Ground-state energy of a 1:1:1 mixture of point ions with Z = 1, 3 and 12 in 2 dimensions

Classical point ions of the species P, Q and R, with charges Z = 1, 3 and 12, fill a plane in the proportions 1:1:1. The pair energy is Z_i Z_j/r. A rigid background of charge density −1 neutralizes them, so a formula unit takes the area 16. Bound E₀, the infimum of the energy per formula unit PQR over all periodic arrangements, with any cell.

Bounds are rounded outwards (lower ones down, upper ones up). Gaps and other differences come from the printed bounds.

Write 1/r = ∫ exp(−τr²) dτ/√(πτ). Each Gaussian is nonnegative and so is its transform, so it contributes at least the larger of 0 and ½[16π/τ − 154], from the mean density and ΣZ² = 154, before the background removes the first term. They cross at τ = (8/77)π. Integrating gives Onsager's smearing bound, E₀ ≥ −2 × 154 × √(8/77) ≥ −99.28.

Neutral crystals can coexist as thick slabs, and their energies add. The table gives Ewald energies per particle. It has the pure crystals and the best compounds tried (overall or for this composition), whose free parameters are tuned within a range.
formula | structure type | if unmixed | change | value, at most
P | triangular | – | – | −1.96051
Q | triangular | – | – | −10.18713
R | triangular | – | – | −81.49711
PQR | three-sublattice | −31.21492 | −0.045 | −31.25954
P₂R | centred honeycomb | −28.47271 | −0.22 | −28.69630
P₂R | double rows (b/a = 2) | −28.47271 | −0.22 | −28.69598
Q₂R | double rows (b/a = 2.63) | −33.95712 | −0.22 | −34.17408
P₄Q | squares in squares | −3.60583 | −0.015 | −3.62088
P₄R | squares in squares | −17.86783 | −0.22 | −18.08589
Q₄R | squares in squares | −24.44913 | −0.15 | −24.60392
P₆R | triangles in triangles | −13.32288 | −0.23 | −13.54976
The lowest combination with the right composition is (1/2) P₂R + (1/2) Q₂R, with E ≤ −94.3055. Here P₂R is p6mm with a = 4.021, R at (0, 0), P at (1/3, 2/3). Here Q₂R is c2mm with a = 3.700 and b/a = 2.63, Q at (0, 0.288), R at (0, 0).

More generally, replace each pair energy by a smooth h_ij(r) that is no larger. If the matrix of Fourier transforms ĥ_ij(k) is positive semidefinite, the sum of h over all pairs and self-pairs is a sum of squares over k, so keeping k = 0 alone gives E₀ ≥ [Σ n_i n_j ∫(h_ij − v_ij)/16 − Σ n_i h_ii(0)]/2, where n = 1, 1, 1 and v_ij is the true pair energy. A semidefinite program takes h_ij as a Gaussian-smoothed pair energy plus a polynomial in r² times a Gaussian, and interval arithmetic verifies it. Its dual is the relaxed optimum, a set of neighbour shells (uncertified, and counted only above 0.02 neighbours) that no crystal need have. The table has the nearest shell of the pairs with R. Gaps are relative to the size of the upper bound.
method | R around P | R around Q | R around R | lower bound | gap | seconds (per Gaussian width)
Gaussians | – | – | – | −99.28 | 5.3% | –
degree 3 | 2.38 at 2.50 | 3.98 at 2.88 | 6.27 at 4.08 | −94.600 | 0.31% | 1.6
degree 7 | 2.81 at 2.41 | 3.85 at 2.82 | 2.86 at 3.79 | −94.3828 | 0.082% | 2.5
degree 15 | 2.85 at 2.39 | 3.84 at 2.81 | 2.57 at 3.76 | −94.3663 | 0.064% | 4.8
degree 25 | 2.85 at 2.39 | 3.83 at 2.81 | 2.58 at 3.76 | −94.3658 | 0.064% | 8.9
So −94.3658 ≤ E₀ ≤ −94.3055. For comparison, P₂R has 3 P around P at 2.32, 3 R around P at 2.32 and 6 R around R at 4.02; Q₂R has 2 Q around Q at 1.99, 3 R around Q at 2.77–2.80 and 2 R around R at 3.70.

Do the species mix? For one species with Z = 1 at density 1, the same method proves an energy ε of at least −1.9605158 per particle. By scaling, a fully separated state, whatever its crystals, has E ≥ Σ n Z^(3/2) ε ≥ −93.6448, and the pure crystals above give E ≤ −93.6447. The combination above is lower, so mixing saves between 0.6607 and 0.7211 per formula unit.